A quantum dot of 21 unit cubes in three layers

Layer 1:
· · A ·
B C D E
F G H I

Layer 2:
· · J ·
K L M N
O P Q R

Layer 3:
· · · ·
· · S T
U · · ·

Layers are stacked along z, with x to the right and y up the page. Bound the lowest eigenvalue λ of the continuum −∇² in the union of A to U, with ψ = 0 on its surface. Where is the coarse lower bound's slack?

Bounds are rounded outwards (lower ones down, upper ones up). Gaps come from the printed bounds.

Enlarging the dot lowers λ, so the enclosing 4×3×3 box gives λ ≥ π²(1/16 + 1/9 + 1/9) ≥ 2.810. The ball of the same volume 21, with a radius just under 1.7115, lies lower too (Faber–Krahn), so λ ≥ π²/1.7115² ≥ 3.369. Along a wall-to-wall chord of length ℓ, the kinetic energy is at least π²/ℓ² per unit probability. Summed over the axis-parallel chords through a point, 1/ℓ² is 1/16 + 1/9 + 1/9 = 41/144 in D and M; 1/16 + 1/9 + 1/4 = 61/144 in E, F, H, N, O and Q; 1/16 + 1/4 + 1/4 = 9/16 in B, C, G, I, K, L, P and R; 1/9 + 1/4 + 1 = 49/36 in A, J, S and T; 1/9 + 1 + 1 = 19/9 in U. So λ ≥ 41π²/144 ≥ 2.810.

A plane section, which costs at least its own lowest level (certified separately), can replace two of the chords. Each cube then pays for its section and for the chord normal to it.

normal | sections and their lower bounds | a cheapest cube | λ ≥
x | ADHJMQS 3.26; BFKOU, EINRT 4.69; CGLP 4.93 | D: 3.26 + π²/16 | 3.87
y | BCDEKLMNST 2.53; FGHIOPQRU 3.04; AJ 12.33 | D: 2.53 + π²/9 | 3.62
z | ABCDEFGHI, JKLMNOPQR 2.88; ST 12.33; U 19.73 | D: 2.88 + π²/9 | 3.97

The inscribed 4×2×2 box BCDEFGHIKLMNOPQR gives λ ≤ 9π²/16 ≤ 5.552. A better trial state mixes the normalized ground states of three boxes, each extended by zero: u₁ on BCDEFGHIKLMNOPQR (4×2×2, level 5.552), u₂ on ADHJMQ (1×3×2, level 13.44) and u₃ on DEMNST (2×1×3, level 13.44). Where they overlap, (∫uᵢuⱼ, ∫∇uᵢ·∇uⱼ) is (0.469, 1.97) for u₁u₂; (0.291, 1.23) for u₁u₃; (0.348, 1.63) for u₂u₃. These are rounded to the safe side, and ψ = 20u₁ + 2u₂ + u₃ has ∫ψ² ≥ 455.552 and ∫|∇ψ|² ≤ 2501.32, so λ ≤ 5.491.

Hersch's method gives each shared face its own number p, and adds p∫ψ² over that face to the energy on one side and −p∫ψ² on the other, which changes nothing in total. Each cube then separates into intervals with these Robin coefficients at their ends (∞ at walls), and λ is at least the lowest cube's level. The table gives each interval's two coefficients and its ground state, with rounded constants and coordinates measured within the cube, and adds up the exact levels, each rounded down.

cube | x ends: ground state | y | z | level ≥
A | (∞, ∞): sin(πx) | (−2.6, ∞): sinh(2.57(1−y)) | (∞, −0.3): sin(1.35z) | 9.86 − 6.61 + 1.82 = 5.07
B | (∞, −0.9): sin(0.542x) | (−0.1, ∞): sin(1.50(1−y)) | (∞, 0): sin(πz/2) | 0.29 + 2.26 + 2.46 = 5.01
C | (0.9, −0.4): sin(0.346x + 0.37) | (0.1, ∞): sin(1.63(1−y)) | (∞, −0.1): sin(1.50z) | 0.11 + 2.66 + 2.26 = 5.03
D | (0.4, 1.1): cos(1.12x − 0.34) | (0.1, 2.6): sin(1.22(1−y) + 0.44) | (∞, −0.1): sin(1.50z) | 1.25 + 1.47 + 2.26 = 4.98
E | (−1.1, ∞): sinh(0.553(1−x)) | (0.3, ∞): sin(1.74(1−y)) | (∞, −0.1): sin(1.50z) | −0.31 + 3.03 + 2.26 = 4.98
F | (∞, −1): x | (∞, 0.1): sin(1.63y) | (∞, 0): sin(πz/2) | 2.66 + 2.46 = 5.12
G | (1, −0.2): cos(0.686x − 0.97) | (∞, −0.1): sin(1.50y) | (∞, −0.1): sin(1.50z) | 0.47 + 2.26 + 2.26 = 4.99
H | (0.2, 0.6): cos(0.848x − 0.23) | (∞, −0.1): sin(1.50y) | (∞, −0.2): sin(1.43z) | 0.71 + 2.26 + 2.05 = 5.02
I | (−0.6, ∞): sin(1.05(1−x)) | (∞, −0.3): sin(1.35y) | (∞, −0.2): sin(1.43z) | 1.10 + 1.82 + 2.05 = 4.97
J | (∞, ∞): sin(πx) | (−2.8, ∞): sinh(2.78(1−y)) | (0.3, ∞): sin(1.74(1−z)) | 9.86 − 7.72 + 3.03 = 5.17
K | (∞, −0.8): sin(0.759x) | (−0.2, ∞): sin(1.43(1−y)) | (0, ∞): cos(πz/2) | 0.57 + 2.05 + 2.46 = 5.08
L | (0.8, −0.7): sinh(0.668x + 1.2) | (0.2, ∞): sin(1.69(1−y)) | (0.1, ∞): sin(1.63(1−z)) | −0.45 + 2.85 + 2.66 = 5.06
M | (0.7, 0.9): cos(1.18x − 0.53) | (0.5, 2.8): sin(1.43(1−y) + 0.47) | (0.1, 3): sin(1.25(1−z) + 0.40) | 1.40 + 2.05 + 1.57 = 5.02
N | (−0.9, ∞): sin(0.542(1−x)) | (0.5, ∞): sin(1.84(1−y)) | (0.1, 2.2): sin(1.17(1−z) + 0.49) | 0.29 + 3.37 + 1.36 = 5.02
O | (∞, −0.8): sin(0.759x) | (∞, 0.2): sin(1.69y) | (0, 3.8): cos(1.25z) | 0.57 + 2.85 + 1.56 = 4.98
P | (0.8, −0.2): cos(0.604x − 0.92) | (∞, −0.2): sin(1.43y) | (0.1, ∞): sin(1.63(1−z)) | 0.36 + 2.05 + 2.66 = 5.07
Q | (0.2, 0.7): cos(0.889x − 0.22) | (∞, −0.5): sin(1.17y) | (0.2, ∞): sin(1.69(1−z)) | 0.78 + 1.35 + 2.85 = 4.98
R | (−0.7, ∞): sin(0.921(1−x)) | (∞, −0.5): sin(1.17y) | (0.2, ∞): sin(1.69(1−z)) | 0.84 + 1.35 + 2.85 = 5.04
S | (∞, 1): sin(2.03x) | (∞, ∞): sin(πy) | (−3, ∞): sinh(2.98(1−z)) | 4.11 + 9.86 − 8.91 = 5.06
T | (−1, ∞): (1−x) | (∞, ∞): sin(πy) | (−2.2, ∞): sinh(2.14(1−z)) | 9.86 − 4.58 = 5.28
U | (∞, ∞): sin(πx) | (∞, ∞): sin(πy) | (−3.8, ∞): sinh(3.80(1−z)) | 9.86 + 9.86 − 14.42 = 5.30

Hence λ ≥ 4.97, set by I, which beats the planes' 3.97. Subdividing tightens this. Each row below uses the optimal p on its grid for the lower bound, and Rayleigh–Ritz with piecewise triquadratic functions for the upper one. Graded parts grow as 1:3:5 from both ends.

parts per side | numbers p | functions | lower | upper | gap/upper | time
1 | 35 | 77 | 5.03 | 5.31 | 5.3% | 20 ms
2 equal | 392 | 939 | 5.09 | 5.26 | 3.2% | 70 ms
4 equal | 3584 | 9047 | 5.162 | 5.236 | 1.4% | 1.4 s
4 graded | 3584 | 9047 | 5.182 | 5.232 | 0.96% | 1.5 s
6 graded | 12600 | 32387 | 5.203 | 5.229 | 0.50% | 14 s

With undivided cubes, the best p makes all 21 levels equal, and their Lagrange multipliers act as probabilities. On the best trial state the 21 inequalities have a total slack of 5.229 − 5.03 ≈ 0.20. The shares, uncertified, are:

cube | multiplier | trial probability | slack
M | 18.8% | 15.9% | 49.8%
D | 13.1% | 12.9% | 18.1%
Q | 9.7% | 10.3% | 2.3%
H | 8.7% | 9.5% | 0.2%
L | 8.3% | 8.8% | 4.9%
C | 7.7% | 8.4% | 2.2%
P | 7.2% | 7.9% | 0.4%
G | 6.8% | 7.6% | 0.2%
N | 4.3% | 3.7% | 7.7%
E | 2.8% | 2.8% | 1.2%
R | 2.7% | 2.6% | 1.2%
I | 2.3% | 2.3% | 0.2%
O | 1.5% | 1.6% | 3.1%
K | 1.2% | 1.5% | 0.2%
B | 1.2% | 1.5% | <0.1%
F | 1.2% | 1.5% | 0.1%
J | 0.9% | 0.4% | 2.3%
A | 0.6% | 0.4% | 1.6%
S | 0.7% | 0.3% | 3.2%
T | 0.3% | 0.1% | 0.7%
U | <0.1% | <0.1% | 0.4%